Weighted clusters for the spin-1/2 XXZ model on the staggered dimer square lattice, J = (0.2, 0.4, 1), Δ = 2

Spins 1/2 sit on the infinite staggered dimer square lattice. Its 2D cell has two sites (A1, A2), and A2(−1,1) is A2 shifted by (−1,1) cells. Each cell's four bonds form three symmetry classes:
class 1, J₁ = 0.2: A1–A2 (making dimers)
class 2, J₂ = 0.4: A1–A2(−1,1) (making dimers)
class 3, J₃ = 1: A1–A2(−1,0), A1–A2(0,1) (making chains)
H = Σ J (SˣᵢSˣⱼ + SʸᵢSʸⱼ + Δ SᶻᵢSᶻⱼ) counts each bond once, with Δ = 2 and ħ = 1. Bound the ground-state energy per site, e.

Bounds are rounded outwards (lower ones down, upper ones up). Unless stated otherwise, gaps and percentages come from the printed numbers.

Let t₁, t₂, t₃ be the means of ⟨SˣSˣ + SʸSʸ⟩ over each class and z₁, z₂, z₃ those of ⟨SᶻSᶻ⟩ over each class. Then e = 0.1 t₁ + 0.2 t₂ + t₃ + 0.2 z₁ + 0.4 z₂ + 2z₃. One bond splits by its total Sᶻ, with levels −0.2, 0, 0.1 in class 1; −0.4, 0, 0.2 in class 2; −1, 0, 0.5 in class 3. Term by term, e ≥ −(1/2) × 0.2 − (1/2) × 0.4 − 1 = −1.3000.

Any state bounds e from above. These repeat a unit along the given cell vectors, perhaps with commuting or disjoint gates on top, so that interval arithmetic can evaluate them on the infinite lattice.
optimized unit | repeated by | e ≤
two unentangled spins | (1,0) (0,1) | −0.65 + 10⁻⁶
two spins with 4 commuting gates exp(−iθSᶻSᶻ), one a bond, in local axes | (1,0) (0,1) | −0.7271
one 16-site cluster | (3,−2) (1,2) | −0.7209
one 14-site cluster joined by one 4-site and one 3-site gate | (2,−1) (1,3) | −0.7263

For Anderson's cluster bound, spread one cell's total couplings, 0.2 for t₁, 0.4 for t₂, 2 for t₃, 0.4 for z₁, 0.8 for z₂ and 4 for z₃, over the matching terms in a cluster, to make an operator W. Averaged over its symmetry copies, ⟨W⟩ = 2e in the ground state, so e ≥ λ/2 for its lowest eigenvalue λ. The weights can be tuned, and other terms added with weights that cancel over equivalent places, since neither changes that average. These are six of 50 clusters tried with tuned weights, each the best trade-off of bound and simplicity in its size range, except V, picked as a weaker contrast:
I, A1 with its four neighbours: A1, A2(−1,1), A2, A2(−1,0), A2(0,1)
II, a class-3 bond with its six neighbours: A1, A2(−1,0), A1(0,−1), A2(−1,1), A2, A1(−1,0), A2(0,1), A1(−1,−1)
III, a class-3 bond with its six neighbours and two further sites: A1, A2(−1,0), A1(0,−1), A2(−1,1), A2, A1(−1,0), A2(0,1), A1(−1,−1), A1(1,1), A2(−2,−1)
IV, a class-1 bond with its six neighbours and four further sites: A1, A2, A1(1,−1), A2(−1,1), A1(1,0), A1(0,−1), A2(−1,0), A2(0,1), A1(1,1), A1(−1,−1), A2(1,1), A2(−1,−1)
V, a class-1 bond with its six neighbours and four further sites: A1, A2, A1(1,−1), A2(−1,1), A1(1,0), A1(0,−1), A2(−1,0), A2(0,1), A1(−1,0), A1(0,1), A2(1,0), A2(0,−1)
VI, A1 with its four neighbours and nine further sites: A1, A2(−1,1), A2, A1(1,−1), A2(−1,0), A2(0,1), A1(−1,0), A1(0,1), A1(1,0), A1(0,−1), A1(1,1), A1(−1,−1), A2(1,1), A2(−1,−1)

The table has certified lower bounds on e, with the number of free weights in brackets. The gap is from a row's best bound to the best trial state's energy, relative to that energy's magnitude, 0.7271.
cluster | sites | bonds by class | equal weights | tuned weights | added pair terms | added four-site terms | gap | seconds
I | 5 | 1+1+2 | −0.7926 | none free | −0.7915 (2) | none free | 8.9% | <0.1
II | 8 | 2+2+5 | −0.8697 | −0.7580 (4) | −0.7545 (10) | −0.7545 (35) | 3.8% | 0.3
III | 10 | 2+2+7 | −0.8300 | −0.7444 (6) | −0.7403 (22) | not run | 1.8% | 0.7
IV | 12 | 3+4+8 | −0.7738 | −0.7393 (6) | −0.7354 (14) | not run | 1.1% | 2
V | 12 | 5+4+8 | −0.7870 | −0.7499 (6) | −0.7461 (14) | not run | 2.6% | 2
VI | 14 | 5+4+10 | −0.7691 | −0.7362 (16) | −0.7337 (66) | not run | 0.91% | 38
On VI, tuned weights close 78% of the gap from −0.7691 and added pair terms 6.0%. The 10 sites of III beat the 12 of V by 0.0058.

Number the sites of IV from 1 to 12. Each row's terms share its weight evenly.
for | terms | equal weight | mean in a ground state of that W | tuned weight
t₁ | 1–2 | 1/15 | −0.041 | 0.17
t₁ | 9–11, 10–12 | 2/15 | −0.074 | 0.03
t₂ | 1–4, 2–3 | 0.2 | −0.151 | 0.2
t₂ | 5–8, 6–7 | 0.2 | −0.054 | 0.2
t₃ | 1–7, 1–8, 2–5, 2–6 | 1 | −0.147 | 1.4
t₃ | 5–11, 6–12, 7–10, 8–9 | 1 | −0.289 | 0.6
z₁ | 1–2 | 2/15 | −0.179 | 0.74
z₁ | 9–11, 10–12 | 4/15 | −0.168 | −0.34
z₂ | 1–4, 2–3 | 0.4 | −0.221 | 0.1
z₂ | 5–8, 6–7 | 0.4 | −0.150 | 0.7
z₃ | 1–7, 1–8, 2–5, 2–6 | 2 | −0.187 | 3.18
z₃ | 5–11, 6–12, 7–10, 8–9 | 2 | −0.233 | 0.82
Equal weights let t₃ be −0.289 on 5–11 but −0.147 on the equivalent 1–7. Tuning gives these two terms the weights 0.15 and 0.35, and both means become −0.171 in a mixture of the tuned W's lowest states. For total Sᶻ = 0, 1, 2, 3, 4, W's lowest levels are −1.4785, −1.4650, −1.4509, −1.4196, −0.9261, and no other sector goes below the least of them. With these rounded weights, interval Cholesky factorization proves W ≥ −1.4785, so e ≥ −0.7393.

That optimum still tells apart operators that the lattice makes equivalent. Added terms equalize the sets (a) and (b) in turn, each the best of up to four tried, using two of the eight further free weights.
set | added terms | mean just before its turn | weight
(a) | Sᶻ₃Sᶻ₁₁, Sᶻ₃Sᶻ₁₂, Sᶻ₄Sᶻ₉, Sᶻ₄Sᶻ₁₀ | −0.215 | −0.439
(a) | Sᶻ₅Sᶻ₇, Sᶻ₆Sᶻ₈ | −0.187 | 0.439
(b) | Sᶻ₁Sᶻ₉, Sᶻ₂Sᶻ₁₁, Sᶻ₁Sᶻ₁₀, Sᶻ₂Sᶻ₁₂ | 0.193 | −0.664
(b) | Sᶻ₅Sᶻ₆, Sᶻ₇Sᶻ₈ | 0.196 | 0.664
The twelve earlier weights are now 0.199, 0.001, 0.237, 0.163, 1.409, 0.591, 0.577, −0.177, 0.523, 0.277, 3.779, 0.221. With this rounding, W ≥ −1.4725, so e ≥ −0.7363, a gain of 0.003. With unrounded weights, the two steps bring 87% and 13% of the gain. The table's −0.7354 comes from a separate certificate, with all 14 free weights tuned to seven decimals.

The best lower bound is the table's entry for VI with added pair terms, whose certificate isn't printed. So −0.7337 ≤ e ≤ −0.7271, which is 0.0771 to 0.0837 below the unentangled state's −0.65. Quantum Monte Carlo on 968 sites at temperature 1/40 gives an uncertified −0.7316 ± 0.0001, 32% of the way from the lower bound to the upper.
uncertified mean | optimum of cluster VI | best trial state | difference × coefficient in e
t₁ | −0.0302 | −0.0172 | 0.0013
t₂ | −0.0486 | −0.0372 | 0.0023
t₃ | −0.1564 | −0.1338 | 0.0226
z₁ | −0.1979 | −0.2110 | −0.0026
z₂ | −0.1994 | −0.2121 | −0.0051
z₃ | −0.2226 | −0.2286 | −0.0120
The last column adds up to 0.0065, which differs from cluster VI's gap of 0.0066 owing to rounding.

Retuning cluster IV, without added terms, at other values of Δ gives these bounds, beside some of its uncertified means:
Δ | e ≥ | z₁ | z₂ | z₃
0.5 | −0.4383 | −0.04 | −0.04 | −0.11
1 | −0.5106 | −0.08 | −0.08 | −0.15
1.5 | −0.6112 | −0.14 | −0.14 | −0.19
2.5 | −0.8824 | −0.21 | −0.22 | −0.23
3 | −1.0327 | −0.23 | −0.23 | −0.24
4 | −1.3429 | −0.24 | −0.24 | −0.24
Used as a trial state at another Δ, the original ground state has energy e + (0.1 z₁ + 0.2 z₂ + z₃)(Δ − 2), which can't be below that row's bound. Since e ≤ −0.7271, Δ = 3 gives 0.1 z₁ + 0.2 z₂ + z₃ ≥ (−1.0327 + 0.7271)/1 ≥ −0.306 and Δ = 1.5 gives 0.1 z₁ + 0.2 z₂ + z₃ ≤ (−0.6112 + 0.7271)/(−0.5) ≤ −0.231.